Lower bounds from spin-reflection positivity for an open chain of 11 sites in the Hubbard model

The 11 sites have one orbital each, and the 10 bonds are 1–2–…–11. The Hamiltonian is H = −t Σ hᵢⱼ + U Σ nᵢ↑nᵢ↓, where hᵢⱼ = Σσ (c†ᵢσ cⱼσ + h.c.) hops along a bond. Here t = 1 and U = 8, so energies are in units of t.

E(M) is the lowest energy of this finite lattice model with 11 electrons and Sᶻ = M, that is, with total spin at least M. We certify these energies and the spin gap.

Bounds are rounded outwards (lower ones down, upper ones up), unless marked ≈. Differences and percentages come from the printed numbers, and errors marked < are rounded up.

Sites 1, 3, 5, 7, 9 and 11 form one sublattice, against five in the other, and we start from half the difference, M = 1/2. Exchange particles and holes for the down spins, with a sign on one sublattice. A state becomes a 462×462 matrix W, indexed by the occupations a of six up electrons and b of six down holes. H acts as L(W) = TW + WT + D∘W, where T is the spinless hopping, ∘ multiplies entries, and D(a, b) = 48 − 8a·b. The cross term is minus a Gram matrix.

Replacing a Hermitian W by |W| can't raise that term and changes no other, so some lowest state has W₀ ⪰ 0 (Lieb). If W ≻ 0 and L(W) ⪰ eW, then E(1/2) tr(W₀W) = tr(W₀L(W)) ≥ e tr(W₀W). This matrix form of Barta's bound needs only 462×462 factorizations for 213,444 amplitudes. The one-electron levels are ±1.932, ±1.732, ±1.414, ±1, ±0.518 and 0. W = 1 has L(W) = 2T, so the lowest six give e ≈ 2×(−6.596) = −13.192. The best determinant found gives −2.46474 and a converged Lanczos vector −3.36933. Errors below are measured from the latter, as shares of the correlation energy between the two, 0.90459.

The matrix exp(−βT) is a projected spin-density-wave state, and multiplying its entries by exp(−gD), a Gutzwiller factor, keeps it positive. With tr W² = 1 and δ = 10⁻⁷ added to the diagonal, the largest e and the Rayleigh quotient bracket E(1/2) (a dash is below −100):

β | g = 0 | g = 0.05 | g = 0.1 | g = 0.2 | g = 0.3
0.1 | [−8.6, −1.7] | [−10.0, −1.2] | [−11.0, −0.8] | [−12.2, −0.4] | [−12.8, −0.1]
0.2 | [−5.1, −2.56] | [−7.3, −2.1] | [−9.0, −1.6] | [−11.2, −0.8] | [−12.3, −0.3]
0.3 | [−11.7, −2.60] | [−5.1, −2.61] | [−7.3, −2.1] | [−10.2, −1.1] | [−11.8, −0.5]
0.5 | [−46, −1.2] | [−11.2, −2.69] | [−4.6, −2.78] | [−8.6, −1.7] | [−11.0, −0.8]
1 | [–, 3.5] | [−37, −0.7] | [−10.4, −2.72] | [−6.3, −2.63] | [−9.5, −1.4]
2 | [–, 7.2] | [−60, 1.8] | [−22, −1.4] | [−9.7, −2.85] | [−9.3, −1.8]

The best lower bound here, at β = 0.5 and g = 0.1, errs by 136%, and the best upper bound, at β = 2 and g = 0.2, by 57%. Lanczos vectors grown from W = 1 needn't be positive, so δ is tuned for their lower bounds.

steps | least eigenvalue of W | δ | E(1/2) ≥ | error | E(1/2) ≤ | error
4 | −9×10⁻⁴ | 0.03 | −5.02 | 182% | −2.725 | 71%
8 | −0.02 | 0.1 | −6.89 | 389% | −3.183 | 21%
12 | −0.008 | 0.1 | −8.31 | 546% | −3.304 | 7.2%
16 | −0.007 | 0.1 | −8.69 | 588% | −3.344 | 2.8%
24 | −0.003 | 0.01 | −8.12 | 525% | −3.3661 | 0.36%
32 | −5×10⁻⁴ | 0.003 | −7.69 | 478% | −3.36915 | 0.020%
48 | −2×10⁻⁵ | 3×10⁻⁵ | −4.96 | 176% | −3.36933 | <0.002%

After 143 Lanczos steps, W's eigenvalues begin 0.485, 0.272, 0.268, 0.213 and 0.211, and two of the 462 are below 10⁻⁷. With δ = 10⁻¹⁰ it proves −3.36937 ≤ E(1/2) ≤ −3.36933, in 2.5 s. Other sectors go the same way.

M | size of W | free electrons | E(M) ≥ | E(M) ≤ | E(M) − E(M − 1)
1/2 | 462 | −13.192 | −3.3694 | −3.3693 | –
3/2 | 330 | −12.156 | −3.0770 | −3.0769 | [0.2923, 0.2925]
5/2 | 165 | −10.156 | −2.5272 | −2.5271 | [0.5497, 0.5499]
7/2 | 55 | −7.328 | −1.7876 | −1.7875 | [0.7395, 0.7397]
9/2 | 11 | −3.864 | −0.9258 | −0.9257 | [0.8617, 0.8619]
11/2 | 1 | 0.000 | 0.0000 | 0.0000 | [0.9257, 0.9258]

So the ground state is a doublet, and the lowest state of higher spin is 0.2923 to 0.2925 above it, against 1.036 for free electrons.